Cluster expansion of a lattice gas on the Lieb lattice: how to share the energy among clusters

The infinite Lieb lattice consists of the integer points (x, y) with no odd coordinate (type A) or one (type B), with metric R² = x² + y². Each site has an occupation n = 0 or 1, and H = Σ V nᵢnⱼ + Σ W nᵢnⱼnₖ + Σ Y nᵢnⱼnₖnₗ − Σ μ nᵢ, counting each pair once, with couplings labelled by symmetry class. W acts on every image of the right triangle (0,0), (1,0), (0,1) (4/3 per site). Y acts on every image of the 4-site cluster (−1,0), (0,0), (1,0), (0,1) (4/3 per site).

class | R² | example | pairs per site
1 | 1 | (0,0) to (1,0), A–B | 4/3
2 | 2 | (1,0) to (0,1), B–B | 4/3
3 | 4 | (0,0) to (2,0), A–A | 2/3

Bound the ground-state energy per site, E₀, for (V₁, V₂, V₃, W, Y, μ) = (5, 4, 3, −1, 2, 18), (3, −1, 1, 1, 1, 8) and (3, 1, 1, −1, 1, 4).

With spatial averages θ = ⟨n⟩, P = ⟨nᵢnⱼ⟩, T = ⟨nᵢnⱼnₖ⟩ and U = ⟨nᵢnⱼnₖnₗ⟩, the energy per site is E = (4/3)V₁P₁ + (4/3)V₂P₂ + (2/3)V₃P₃ + (4/3)WT + (4/3)YU − (1/3)μθ_A − (2/3)μθ_B. If a cluster's energy ε averages to E over its symmetry images, then E₀ ≥ min ε. Equal shares divide each coefficient by the number of such terms in the cluster. Optimized shares, from a linear program, move weight between terms that are congruent under the lattice's symmetries. Consistent marginals also allow differences of congruent products that are not in H, which average to zero too. Every bound is checked exactly on all states. The clusters need not be nested, and a site's letter also stands for its value.

sites | cluster | terms in θ_A, θ_B, P₁, P₂, P₃, T, U | states up to symmetry
5 | a (0,−1), b (−2,0), c (0,0), d (1,0), e (0,1) | 2, 3, 3, 2, 1, 2, 1 | 24
9 | a (0,−2), b (0,−1), c (−2,0), d (−1,0), e (0,0), f (1,0), g (2,0), k (0,1), l (0,2) | 5, 4, 8, 4, 4, 4, 4 | 110
11 | a (0,−1), b (2,−1), c (−1,0), d (0,0), e (1,0), f (2,0), g (3,0), k (0,1), l (2,1), m (0,2), o (2,2) | 4, 7, 10, 8, 4, 8, 8 | 1056

The 5-site cluster can be checked by hand. The table below lists its states up to symmetry, with their sums of the terms in θ_A, θ_B, P₁, P₂, P₃, T, U, and their energies.
For (5, 4, 3, −1, 2, 18), equal shares for (θ_A, θ_B, P₁, P₂, P₃, T, U) are (−3, −4, 20/9, 8/3, 2, −2/3, 8/3), which gives ε₁ ≥ −11. Adding (2/3)(a + e) − (4/3)d − 2c + 2b − (2/9)(ac + ce) + (4/9)cd, which averages to 0, gives ε₁′ ≥ −23/3.
For (3, −1, 1, 1, 1, 8), equal shares are (−4/3, −16/9, 4/3, −2/3, 2/3, 2/3, 4/3), which gives ε₂ ≥ −8. Adding −(4/3)c + (4/3)b, which averages to 0, gives ε₂′ ≥ −20/3.
For (3, 1, 1, −1, 1, 4), equal shares are (−2/3, −8/9, 4/3, 2/3, 2/3, −2/3, 4/3), which gives ε₃ ≥ −22/9. Adding (2/9)(a + e) − (4/9)d − (2/3)c + (2/3)b, which averages to 0, gives ε₃′ ≥ −4/3.

abcde | sums of its terms | 9ε₁ | 3ε₁′ | 9ε₂ | 9ε₂′ | 9ε₃ | 3ε₃′
00000 | 0, 0, 0, 0, 0, 0, 0 | 0 | 0 | 0 | 0 | 0 | 0
00001 | 0, 1, 0, 0, 0, 0, 0 | −36 | −10 | −16 | −16 | −8 | −2
00010 | 0, 1, 0, 0, 0, 0, 0 | −36 | −16 | −16 | −16 | −8 | −4
00011 | 0, 2, 0, 1, 0, 0, 0 | −48 | −18 | −38 | −38 | −10 | −4
00100 | 1, 0, 0, 0, 0, 0, 0 | −27 | −15 | −12 | −24 | −6 | −4
00101 | 1, 1, 1, 0, 0, 0, 0 | −43 | −19 | −16 | −28 | −2 | −2
00110 | 1, 1, 1, 0, 0, 0, 0 | −43 | −23 | −16 | −28 | −2 | −4
00111 | 1, 2, 2, 1, 0, 1, 0 | −41 | −21 | −20 | −32 | 2 | −2
01000 | 1, 0, 0, 0, 0, 0, 0 | −27 | −3 | −12 | 0 | −6 | 0
01001 | 1, 1, 0, 0, 0, 0, 0 | −63 | −13 | −28 | −16 | −14 | −2
01010 | 1, 1, 0, 0, 0, 0, 0 | −63 | −19 | −28 | −16 | −14 | −4
01011 | 1, 2, 0, 1, 0, 0, 0 | −75 | −21 | −50 | −38 | −16 | −4
01100 | 2, 0, 0, 0, 1, 0, 0 | −36 | −12 | −18 | −18 | −6 | −2
01101 | 2, 1, 1, 0, 1, 0, 0 | −52 | −16 | −22 | −22 | −2 | 0
01110 | 2, 1, 1, 0, 1, 0, 0 | −52 | −20 | −22 | −22 | −2 | −2
01111 | 2, 2, 2, 1, 1, 1, 0 | −50 | −18 | −26 | −26 | 2 | 0
10001 | 0, 2, 0, 0, 0, 0, 0 | −72 | −20 | −32 | −32 | −16 | −4
10011 | 0, 3, 0, 2, 0, 0, 0 | −60 | −20 | −60 | −60 | −12 | −4
10101 | 1, 2, 2, 0, 0, 0, 0 | −59 | −23 | −20 | −32 | 2 | 0
10111 | 1, 3, 3, 2, 0, 2, 1 | −15 | −11 | −12 | −24 | 18 | 4
11001 | 1, 2, 0, 0, 0, 0, 0 | −99 | −23 | −44 | −32 | −22 | −4
11011 | 1, 3, 0, 2, 0, 0, 0 | −87 | −23 | −72 | −60 | −18 | −4
11101 | 2, 2, 2, 0, 1, 0, 0 | −68 | −20 | −26 | −26 | 2 | 2
11111 | 2, 3, 3, 2, 1, 2, 1 | −24 | −8 | −18 | −18 | 18 | 6

For (5, 4, 3, −1, 2, 18), take particles only at (0,0), (1,0), (1,2), with periods (2,2), (2,−2) (6-site √2×√2 cell). Its moments (θ_A, θ_B, P₁, P₂, P₃, T, U) are (1/2, 1/2, 1/4, 0, 0, 0, 0), so E₀ ≤ −22/3. The table gives a lowest state of each cluster under equal shares, and its lower bounds. Gaps, in brackets, are relative to the ordering energy (a uniformly random configuration’s energy minus this one’s), −11/2 + 22/3 = 11/6. Consistent marginals gain nothing over optimized shares on these clusters.

sites | lowest state | equal | optimized
5 | 11001 | −11 (200%) | −23/3 (18%)
9 | 101101101 | −137/15 (98%) | −22/3
11 | 11100011111 | −123/14 (79%) | −22/3

So E₀ = −22/3. On 5 sites equal shares pick 11001, which, averaged over the cluster's symmetries, gives ⟨b⟩ = 1 but ⟨c⟩ = 0, although these are congruent.

For (3, −1, 1, 1, 1, 8), take vacancies on type A and particles on type B. Its moments are (0, 1, 0, 1, 0, 0, 0), so E₀ ≤ −20/3. Gaps, in brackets, are relative to the ordering energy, −35/12 + 20/3 = 15/4. Consistent marginals gain nothing over optimized shares on these clusters.

sites | lowest state | equal | optimized
5 | 11011 | −8 (36%) | −20/3
9 | 111101111 | −34/5 (3.6%) | −20/3
11 | 11101011111 | −211/30 (9.8%) | −20/3

So E₀ = −20/3.

For (3, 1, 1, −1, 1, 4), take the structure found for (3, −1, 1, 1, 1, 8). Its moments are (0, 1, 0, 1, 0, 0, 0), so E₀ ≤ −4/3. Gaps, in brackets, are relative to the ordering energy, −7/12 + 4/3 = 3/4. Consistent marginals gain nothing over optimized shares on these clusters.

sites | lowest state | equal | optimized
5 | 11001 | −22/9 (148%) | −4/3
9 | 011000110 | −28/15 (71%) | −4/3
11 | 11100010110 | −73/42 (54%) | −4/3

So E₀ = −4/3.

The linear programs for the two largest clusters took 0.05 s on 9 sites and 0.6 s on 11 sites.